Stability against breakup of charges (+4, +1, −2, −3) of masses (5, 5, 3, 1)

Four point charges move in continuous three-dimensional space, with H = Σ pᵢ²/2mᵢ + Σᵢ<ⱼ qᵢqⱼ/rᵢⱼ and ħ = 1. Particles 1 to 4 have charges +4, +1, −2, −3 and masses 5, 5, 3, 1. E is the bottom of the spectrum, at zero total momentum. Labels such as 13 name groups of particles. Is there a bound state, and by how much?

All bounds are rounded outwards (lower ones down, upper ones up). Percentages come from the printed numbers and, except the first trial function's, are rounded down.

By the HVZ theorem the continuum starts at the lowest breakup into two fragments. A trial energy proves binding only against lower bounds on those. A fragment with no attraction counts as 0, and a pair with attraction −g/r and ν = 1/mᵢ + 1/mⱼ has −g²/(2ν). Triples are bounded below by a verified local energy (Barta) or by their pairs. Upper bounds come from Gaussians or from their own breakups. Rounded outwards:
13: g = 8, ν = 8/15, energy −60
14: g = 12, ν = 1.2, energy −60
23: g = 2, ν = 8/15, energy −3.75
24: g = 3, ν = 1.2, energy −3.75
123: [−60.085, −60.000], not shown to be below its pair 13
124: [−60.082, −60.000], not shown to be below its pair 14
134: [−81.818, −81.629], at least 36% below its pair 13
234: [−3.766, −3.750], not shown to be below its pair 23

The breakups are:
fragments | their charges | energy
134 + 2 | −1, +1 | [−81.818, −81.629]
14 + 23 | +1, −1 | −63.75
13 + 24 | +2, −2 | −63.75
124 + 3 | +2, −2 | [−60.082, −60.000]
123 + 4 | +3, −3 | [−60.085, −60.000]
234 + 1 | −4, +4 | [−3.766, −3.750]
12 + 34 | +5, −5 | 0
The lowest is 134 + 2. If the lowest breakup has oppositely charged fragments, their 1/r tail binds them. Here every breakup is of that type. So the system is bound whatever a trial function gives.

A first trial function is exp(−Σ aᵢⱼrᵢⱼ²), with a₁₃ = 58, a₁₄ = 10, a₂₃ = 0.70, a₂₄ = 0.37 and the rest zero. Its kinetic energy is (3/2)Σaν ≈ (3/2)(58 × 8/15 + 10 × 1.2 + 0.70 × 8/15 + 0.37 × 1.2) ≈ 65.6. Each ⟨1/r⟩ is √(8/(πΩ)), where Ω is the pair's resistance in a network of conductances aᵢⱼ: Ω₁₂ = 0.9538, Ω₁₃ = 0.01717, Ω₁₄ = 0.09765, Ω₂₃ = 0.9482, Ω₂₄ = 0.9834, Ω₃₄ = 0.1140. The potential energy is 4 × 1.634 − 8 × 12.18 − 12 × 5.107 − 2 × 1.639 − 3 × 1.609 + 6 × 4.726 ≈ −131.9. The total, about −66.3, is 19% short of −81.818.

Sums of such Gaussians, with every aᵢⱼ locally optimized as a random search adds terms, under a growing cap on their widths, give in ball arithmetic the upper bounds U. Margins are relative, and rounded down.
Gaussians | U | margin below −81.818 | below −81.629 (no proof) | seconds
1 | −66.4 | −18.9% | −18.7% | 0.03
3 | −78.6 | −3.94% | −3.72% | 0.1
8 | −82.0 | 0.222% | 0.454% | 0.3
20 | −82.714 | 1.09% | 1.32% | 1.1
60 | −82.876 | 1.29% | 1.52% | 3.0
200 | −82.894 | 1.31% | 1.54% | 12

U first passes −81.818 with eight Gaussians. The system is bound, by at least 1.07. A separate splitting of H into triples gives E ≥ −84.36, so the binding energy is at most 2.74.

In the last trial state (⟨1/r⟩ is rounded so as to raise the energy, and ⟨r⟩ is uncertified):
pairs | qᵢqⱼ | ⟨1/r⟩ | ⟨r⟩ | ⟨r⟩ of the pair alone
12 | +4 | 2.1655 | 0.616 | –
13 | −8 | 13.370 | 0.118 | 0.100
14 | −12 | 7.3843 | 0.214 | 0.150
23 | −2 | 2.2055 | 0.618 | 0.400
24 | −3 | 2.2261 | 0.632 | 0.600
34 | +6 | 5.3684 | 0.252 | –